Exactly solvable pieces for the spin-3/2 Heisenberg model on the bilayer square lattice, J = (1, 1/4)

Spins 3/2 sit on the infinite bilayer square lattice. Its 2D cell has two sites (A1, A2), and A1(1,0) is A1 shifted by (1,0) cells. Each cell's five bonds form two symmetry classes:
class 1, J₁ = 1: A1–A1(1,0), A1–A1(0,1), A2–A2(1,0), A2–A2(0,1) (in a layer, making separate nets)
class 2, J₂ = 1/4: A1–A2 (rungs, making dimers)
H = Σ J Sᵢ·Sⱼ counts each bond once, with ħ = 1. Bound the ground-state energy per site, e.

Decimal bounds are rounded outwards (lower ones down, upper ones up). Gaps and percentages come from the printed numbers.

Let cₖ be the mean of ⟨S·S⟩ over class k. The classes have 2 and 1/2 bonds per site, so e = 2c₁ + (1/8)c₂. An operator inequality on a small piece, averaged over its symmetry copies, constrains c₁ and c₂ in any state. Minimizing e under such constraints gives a lower bound. A piece's sites are numbered as listed, and a sum of spins shares its letter with its quantum number.

Single bonds allow −15/4 ≤ c₁, c₂ ≤ 9/4, so e ≥ −255/32, with the optimum c = (−15/4, −15/4).

Stars.
(a) On the four-arm star {A1, A1(1,0), A1(−1,0), A1(0,1), A1(0,−1)}, K = S₂+S₃+S₄+S₅ and T = S₁+K give S₁·K = (1/2)T(T+1) − (1/2)K(K+1) − 15/8, with minimum −21/2 at (K, T) = (6, 9/2) (next −9 at (5, 7/2), then −15/2 at (4, 5/2)). Its four bonds of class 1 give 4c₁ ≥ −21/2, which the last optimum's −15 violates.
(b) On the five-arm star {A1, A2, A1(1,0), A1(−1,0), A1(0,1), A1(0,−1)}, K = S₂+…+S₆ and T = S₁+K give S₁·K = (1/2)T(T+1) − (1/2)K(K+1) − 15/8, with minimum −51/4 at (K, T) = (15/2, 6) (next −45/4 at (13/2, 5), then −39/4 at (11/2, 4)). Its bonds 1–3, 1–4, 1–5, 1–6 (class 1) and 1–2 (class 2) give 4c₁ + c₂ ≥ −51/4, which the last optimum's −75/4 violates.
By (a) and (b), e = (3/8)(4c₁) + (1/8)(4c₁ + c₂) ≥ −63/16 − 51/32 = −177/32, now at c = (−21/8, −9/4).

Complete multipartite pieces.
(c) On the square {A1, A2(1,0), A2, A1(1,0)} (opposite corners first), K = S₁+S₂, L = S₃+S₄ and T = K+L give K·L = (1/2)T(T+1) − (1/2)L(L+1) − (1/2)K(K+1), with minimum −12 at (K, L, T) = (3, 3, 0) (next −11 at (3, 3, 1)). Its bonds 1–4, 2–3 (class 1) and 1–3, 2–4 (class 2) give 2c₁ + 2c₂ ≥ −12, which the last optimum's −39/4 satisfies.
They gain nothing, as c = (−21/8, −9/4) still satisfies both inequalities kept for these pieces. The other is 4c₁ ≥ −12, from equal weights on the square {A1, A1(1,1), A1(1,0), A1(0,1)} (opposite corners first).

Trial states give upper bounds.
Put A2 down and A1 up, reversing with each step along the first or second axis. Then 4 of 4 and 1 of 1 bonds are antiparallel, so c = (−9/4, −9/4) and e ≤ −153/32 = −4.78125.
On each antiparallel bond of class 1, with i up and j down, now apply exp(−2iθ SˣᵢSʸⱼ), and write s = sin θ, u = cos θ. These gates commute, and a partner of spin S shortens a site's mean spin by u^(2S). Summing 2S over a site's partners gives m = 12. With g = uᵐ⁻¹, a gated bond's ⟨S·S⟩ is multiplied by gᵢgⱼ + s(gᵢ + gⱼ), and any other's by u^(2S) for each partner that its ends don't share:
  c₁ = −(9/4)u²² − (9/2)su¹¹
  c₂ = −(9/4)u²⁴
At s = 0.08, c ≈ (−2.44408, −2.08315) and e ≤ −5.1485.

Each row keeps the pieces above it, except in the last column. Gaps run from the exact fractions above to the −5.1485 of the gated state, relative to its magnitude.
pieces added | inequalities kept for these pieces (the strongest for each left side) | e ≥ | gap | e ≥ from these and single bonds
single bonds | 4 | −7.9688 | 55% | −7.9688
stars | 5 | −5.5313 | 7.4% | −5.5313
complete multipartite pieces | 2 | −5.5313 | 7.4% | −6.3750
The last column also rests on:
  for complete multipartite pieces, e = (1/16)(2c₁ + 2c₂) + (15/32)(4c₁) ≥ −3/4 − 45/8 = −51/8
Of the inequalities kept in all rows together, three aren't printed above, as no bound in the table needs them.

So −5.5313 ≤ e ≤ −5.1485. The gated state leaves slack 0.7237 in (a) and 0.8905 in (b). Multiplied by 3/8 and 1/8, that is 71% and 29% of the gap of 0.3828. With e ≤ −5.1485, single bonds and the lettered inequalities force −2.625 ≤ c₁ ≤ −2.369; −3.271 ≤ c₂ ≤ 0.812. Separable pairs have c₁ ≥ −9/4, so there are entangled bonds in class 1.

Varying J₂ alone needs no new inequality. The bound is then a broken line:
J₂ | optimal c | e ≥
0 to 1 | (−21/8, −9/4) | −21/4 − (9/8)J₂
1 to 2 | (−9/4, −15/4) | −9/2 − (15/8)J₂